A two-dimensional donor with mass ratio 20, odd in x: finding a lower bound with a short, complete proof

An electron moves in the xz plane at distance r from a charge 1 fixed at the origin, and at distance ρ from the z axis. Its mass is 20 along z and 1 across, so throughout, the z terms of ∇² and of products of gradients are divided by 20. E is the lowest level that is odd in x. In the crystal's effective atomic units
  H = −∇²/2 + V, with V = −1/r.
A large variational calculation gives a computed E, which guides the searches but is not used in the proofs. The task is to prove a lower bound without a basis set, and to find an upper bound.

The configurations are 0 ≤ ρ ≤ r. The lowest state is unique and has no nodes beyond those that its symmetry forces, so it is χ times a function of r and ρ², where χ = x. As ∇²χ = 0, ∇²(χf) = χΔf, where Δf = ∇²f + 2∇χ·∇f/χ. Then, off the axis,
  |∇r|² = 1/20 + 19ρ²/(20r²), |∇ρ|² = 1, ∇r·∇ρ = ρ/r, Δr = 3/r − 19ρ²/(20r³), Δρ = 2/ρ.

The local energy of φ = χ exp(−S) is
  W = Hφ/φ = V + ΔS/2 − |∇S|²/2.
For any state ψ of this form, integration by parts gives ⟨ψ|H − W|ψ⟩ = ∫|∇ψ − ψ∇φ/φ|²/2 ≥ 0, so E ≥ inf W (Barta's inequality). Here S must be finite inside the region. It may have cusps, but no kink across a line, which would add a delta function to W. To be checked by hand, the proof must be short, so allow at most 25 terms in the numerator of W minus a constant, as one fraction in r and ρ. Limits are for ε → 0⁺. Proved bounds are rounded outwards, the window comes from the printed bounds, and its percentage is rounded up.

A beam search adds simple terms to S one at a time, within that limit, with constants sized from the variational calculation. At each step it keeps up to three forms of S, judged by their gap to the computed E and the length of the numerator, and in all it tries about 50. The steps below retrace the winning form, and show in hindsight that all but the last fall short of the final bound. Each new term is compared with others that are picked afterwards, from those that do clearly worse, or from the best few of those that are too long for the search.

Start with S = αr, for which
  W = (3α − 2)/(2r) − 19αρ²/(40r³) − α²/40 − 19α²ρ²/(40r²).
A search over simple configurations finds a few that bound inf W from above.
  At r = ε, ρ = ε (at the origin, perpendicular to the axis), εW tends to C₁ = 41α/40 − 1, which must not be negative.
  At r = 1/ε, ρ = 1/ε (far away, perpendicular to the axis), W tends to W₁ = −α²/2.
So inf W ≤ W₁ + C₁ = −α²/2 + 41α/40 − 1 = −1519/3200 − (40α − 41)²/3200. Whatever the coefficients, that is at most −0.47.

Some candidates for a term βf, with all the coefficients optimized (computed):
  f | terms in the numerator | best β | inf W
  ρ⁴/r³ | 10 | −0.30 | −0.448
  ρ⁴/(3 + r)² | 30 | no gain (meaning under about 1% of what is left to gain)
  ρ²/r | 7 | −0.29 | −0.462
The winning form has f = ρ⁴/r³, for which Δf = 20ρ²/r³ − 162ρ⁴/(5r⁵) + 57ρ⁶/(4r⁷), so that S = αr + βρ⁴/r³.
The optimum has α ≈ 1.25 and β ≈ −0.302. To leave room to round the coefficients, aim for E ≥ −0.46.

Round the coefficients to fractions one at a time, optimizing the rest again. Repeat with larger denominators, and keep the shortest proof found. With S = 5r/4 − 3ρ⁴/(10r³),
  ∂S/∂r = 5/4 + 9ρ⁴/(10r⁴)
  ∂S/∂ρ = −6ρ³/(5r³)
  ΔS = 15/(4r) − 115ρ²/(16r³) + 243ρ⁴/(25r⁵) − 171ρ⁶/(40r⁷)
Multiply W + 0.46 by D = 16000r¹⁰, which is positive, one part at a time:
  D(V + 0.46) = 7360r¹⁰ − 16000r⁹
  DΔS/2 = 30000r⁹ − 57500r⁷ρ² + 77760r⁵ρ⁴ − 34200r³ρ⁶
  D|∇S|²/2 = (25r⁴ + 18ρ⁴)²(r² + 19ρ²) − 960r²ρ⁴(25r⁴ + 18ρ⁴) + 11520r⁴ρ⁶
    = 625r¹⁰ + 11875r⁸ρ² − 23100r⁶ρ⁴ + 28620r⁴ρ⁶ − 16956r²ρ⁸ + 6156ρ¹⁰
  N = D(W + 0.46) = 14000r⁹ − 57500r⁷ρ² + 77760r⁵ρ⁴ − 34200r³ρ⁶ + 6735r¹⁰ − 11875r⁸ρ² + 23100r⁶ρ⁴ − 28620r⁴ρ⁶ + 16956r²ρ⁸ − 6156ρ¹⁰
Put ρ = rv, with r ≥ 0 and 0 ≤ v ≤ 1. Then
  N = r⁹N₁
  N₁ = 14000 + 6735r − 57500v² − 11875rv² + 77760v⁴ + 23100rv⁴ − 34200v⁶ − 28620rv⁶ + 16956rv⁸ − 6156rv¹⁰
    = 20N₂ + rN₃
  N₂ = 700 − 2875v² + 3888v⁴ − 1710v⁶ = 99(1 − v²)(7 − 11v²)²/7 + 2(1 − v²)(3 + v²) + 1 + 5v⁴/7 + 9v⁶/7
  N₃ = 6735 − 11875v² + 23100v⁴ − 28620v⁶ + 16956v⁸ − 6156v¹⁰ = 6735(1 − v²)⁵ + 21800v²(1 − v²)⁴ + 42950v⁴(1 − v²)³ + 36780v⁶(1 − v²)² + 15191v⁸(1 − v²) + 140v¹⁰
In the final forms, every term is a product of squares and of factors that are nonnegative in the allowed ranges, so W ≥ −0.46 everywhere, and E ≥ −0.46.

For an upper bound, try ψ = χP exp(−S), with S = αr and P a polynomial. With the parameters optimized (computed), a constant polynomial gives −0.2914. Add up to three more terms, one at a time, for as long as each closes at least 5% of the gap to the computed E and leaves the working short.
For the first of them, eight candidates are tried. The best, and a few of those that do clearly worse, would give:
  r: −0.2914
  r²: −0.2914
  ρ²: −0.3279
Keep ρ².
The other seven are tried for the next term, and are listed in the same way:
  r: −0.3286
  r⁴: −0.3282
  rρ²: −0.3281
  r³: −0.3331
  r²: −0.3376
Keep r².
The other six are tried for the next term, and are listed in the same way:
  r⁴: −0.3378
  r: −0.3402
  ρ⁴: −0.3381
Keep r.

Take S = 3r/2 and P = 6 + 5ρ² − 3r² + 2r. By the variational principle E ≤ ⟨WP² + |∇P|²/2⟩/⟨P²⟩, where ⟨X⟩ is the mean of X with weight |χ|² exp(−2S). Here
  W = V + ΔS/2 − |∇S|²/2 = 5/(4r) − 57ρ²/(80r³) − 9/160 − 171ρ²/(160r²)
  P² = 36 + 24r − 32r² + 60ρ² − 12r³ + 20rρ² + 9r⁴ − 30r²ρ² + 25ρ⁴
  |∇P|²/2 = 1/10 + 19ρ²/(10r²) − 3r/5 + 43ρ²/(5r) + 9r²/10 + 71ρ²/10
Averaged over directions with weight |χ|², ρ² → 3r²/4, ρ⁴ → 5r⁴/8 and ρ⁶ → 35r⁶/64. The radial integral has the weight r³, with r from 0 to ∞. Every integrand is then a polynomial times an exponential, and ∫rⁿ exp(−kr) = n!/kⁿ⁺¹.
With the exact means, ⟨P²⟩ = 3571/27 and ⟨WP² + |∇P|²/2⟩ ≈ −44.923, which proves E ≤ −0.3396.

Together, −0.46 ≤ E ≤ −0.3396, a window of 0.1204. The continuum for this symmetry starts at 0, so the state is bound, and the window is at most 36% of its binding energy.